A Delsarte–Yudin test of the harmonic frame {0, 1, 4, 9, 16} modulo 20 as a ground state of 1/r⁶ on ℂP⁴

N = 20 pure states of a system with 5 levels act as classical particles. Unit vectors x and y have the distance r = √(1 − |⟨x,y⟩|²). The energy E sums 1/r⁶ over all 190 pairs, and E₀ is its minimum. The candidate is the states with amplitudes ω^(ja)/√5, where ω = exp(2πi/20), a runs over 0, 1, 4, 9, 16, and j = 0, …, 19.

Bounds are rounded outwards (lower ones down, upper ones up). Unlike other decimals, differences from a bound (also as percentages) use its printed value.

Among the a, the differences 1, 2, …, 10 modulo 20 occur 1, 0, 1, 2, 2, 0, 1, 2, 1, 0 times. So |Σ ω^(ja)|² = 3, 1, 3, 5, 13, 1, 3, 5, 3, 1 for j = 1, …, 10, and dividing by 25 gives the squared overlaps.

With t = |⟨x,y⟩|², a pair has f(t) = 1/(1 − t)³. The zonal polynomials of ℂP⁴ are P₁ = (5t − 1)/4, P₂ = (21t² − 12t + 1)/10, P₃ = (84t³ − 84t² + 21t − 1)/20, … Decimals are calculated from unrounded values, and then rounded.
t | partners n | f | P₁ | P₂ | P₃
1/25 | 5 | 15625/13824 | −1/5 | 173/3125 | −1129/78125
3/25 | 8 | 15625/10648 | −1/10 | −43/3125 | 3559/156250
1/5 | 4 | 125/64 | 0 | −7/125 | 16/625
13/25 | 2 | 15625/1728 | 2/5 | 137/3125 | −3838/78125
So E/N = ½ Σ n f = 21.644. The candidate's structure factors S_k = 1 + Σ n P_k are S₁ = 0, S₂ = 644/625, S₃ = 17408/15625, so it's a 1-design. Any configuration's S_k are sums of squares, and for h = Σ c_k P_k,
2E/N = 20c₀ − h(1) + Σ n (f − h) + Σ_(k≥1) c_k S_k.
A bound needs h ≤ f and c₁, c₂, … ≥ 0.

Interpolating f at its own 1/25, 1/25, 3/25, 3/25, 1/5, 1/5, 13/25, 13/25 gives Newton coefficients 15625/13824, 390625/110592, 8.5251, 16.624, 33.053, 60.079, 210.11, 655.94, and h = 3.2371 + 20.331 P₁ + 53.691 P₂ + 83.037 P₃ + 83.172 P₄ + 54.409 P₅ + 21.607 P₆ + 4.0473 P₇. It proves E₀/N ≥ −129.4, and misses the candidate by (c₂S₂ + c₃S₃ + c₄S₄ + c₅S₅ + c₆S₆ + c₇S₇)/2 ≈ 151.

With S₁ = 0 the 19 partners have the mean t = 3/19, so Jensen's inequality suggests a tangent there. At t = 3/19, f = 6859/4096 and f′ = 390963/65536, so the tangent is h = 157757/81920 + (390963/81920) P₁. The slack f − h = (361/65536)(t − 3/19)²(1947 − 2774t + 1083t²)/(1 − t)³ is nonnegative on [0, 1). Hence E₀/N ≥ (20c₀ − h(1))/2 = (20 × 157757/81920 − 6859/1024)/2, and
15.90 ≤ E₀/N ≤ 21.65.

These bounds differ by 5.75, which is 35% of the 16.4 saved over random positions. Of the slack, 6.9% comes from t = 1/25, 1.3% from t = 3/25, 1.0% from t = 1/5 and 90.8% from t = 13/25. The candidate is not a ground state: numerical descent reaches a verified E/N ≤ 15.92, which is below the candidate's E/N by 5.72, or 99% of the gap. So 15.90 ≤ E₀/N ≤ 15.92.